Proving the ground-state spin of a linear bridge between formally t₂g⁴ and t₂g⁵ ions as the crystal field varies

The cluster has eight orbitals and 13 electrons, with model parameters in eV:
- ions A and B: orbitals xz, yz and xy at ε = −14, with xz raised by 1; U = 5, J = 0.8
- ligand L: orbitals x and y at ε = 0; no interaction
Each atom has Σ εᵢnᵢ + U Σ nᵢ↑nᵢ↓, plus Kanamori's (U − 5J/2)nᵢnⱼ − 2J Sᵢ·Sⱼ + J(c†ᵢ↑c†ᵢ↓cⱼ↓cⱼ↑ + h.c.) for each pair of its orbitals. The hopping −t Σσ (c†ᵢσ cⱼσ + h.c.) has t = 0.5 for A(xz)–L(x), A(yz)–L(y), B(xz)–L(x) and B(yz)–L(y).

Let H(λ) be this Hamiltonian with λ eV added to the levels of A(xz) and B(xz). E(S) is the finite model's lowest energy with 13 electrons and total spin S. Which spin is lowest at each point of 0 ≤ λ ≤ 2?

Lower bounds are rounded down, intervals where the spin is proved are rounded inwards, and those that contain a crossing outwards. Percentages come from the printed intervals.

Values on a grid prove nothing in between, but each E is a minimum of functions linear in λ, and so is concave. It therefore lies above the chord through any two lower bounds, between their points, and below the straight line ⟨H(λ)⟩ of any one trial state, whose slope is that state's occupation of the raised orbitals. The lower bounds below come from verified Cholesky factorizations (the numbers of multiplets are 168 for S = 1/2 and 56 for S = 3/2; 0.09 s in all), and the lines from the lowest state at each point, rounded upwards.

λ | E(1/2) ≥ | line above E(1/2) | E(3/2) ≥ | line above E(3/2)
0 | −71.0632 | −71.0631 + 2.0893λ | −71.1090 | −71.1089 + 2.0654λ
0.5 | −70.0272 | −71.0562 + 2.0583λ | −70.0816 | −71.1044 + 2.0459λ
0.95 | −69.1464 | −70.5948 + 1.5248λ | −69.1636 | −71.0967 + 2.035λ
1 | −69.0705 | −70.581 + 1.5106λ | −69.0619 | −71.0957 + 2.034λ
2 | −67.6882 | −70.2324 + 1.2722λ | −67.0353 | −71.0769 + 2.0209λ

The lines above E(1/2) from λ = 1 and 2 meet at λ ≈ 1.46225, at a height of −68.3721. The rival chord, under E(3/2), is at −68.1251 there and clears both ends too, so S = 1/2 on that whole interval. Between λ = 0.95 and 1, the chord under E(1/2) minus the line −71.0967 + 2.035λ above E(3/2) goes from 0.01705 to −0.0088, which gives S = 3/2 from 0.95 up to 0.9829. Between λ = 1 and 0.95, the chord under E(3/2) minus the line −70.581 + 1.5106λ above E(1/2) goes from 0.0085 to −0.01767, which gives S = 1/2 from 1 down to 0.9838. The points were chosen one at a time, each near the middle of a long stretch that was still open. Using every interval's chords and the lines from its two ends, they decide this much:

point added | proved | share of the range left open
0 and 2 | S = 3/2 on (0, 0.12); S = 1/2 on (1.15, 2) | 52%
0.5 | S = 3/2 on (0, 0.61); S = 1/2 on (1.14, 2) | 27%
1 | S = 3/2 on (0, 0.927); S = 1/2 on (0.984, 2) | 2.9%
0.95 | S = 3/2 on (0, 0.9829); S = 1/2 on (0.9838, 2) | 0.045%

The quartet and the doublet cross somewhere in 0.9829 ≤ λ ≤ 0.9838. At λ = 1 their lines' slopes are 2.034 and 1.5106, so raising λ favours the doublet.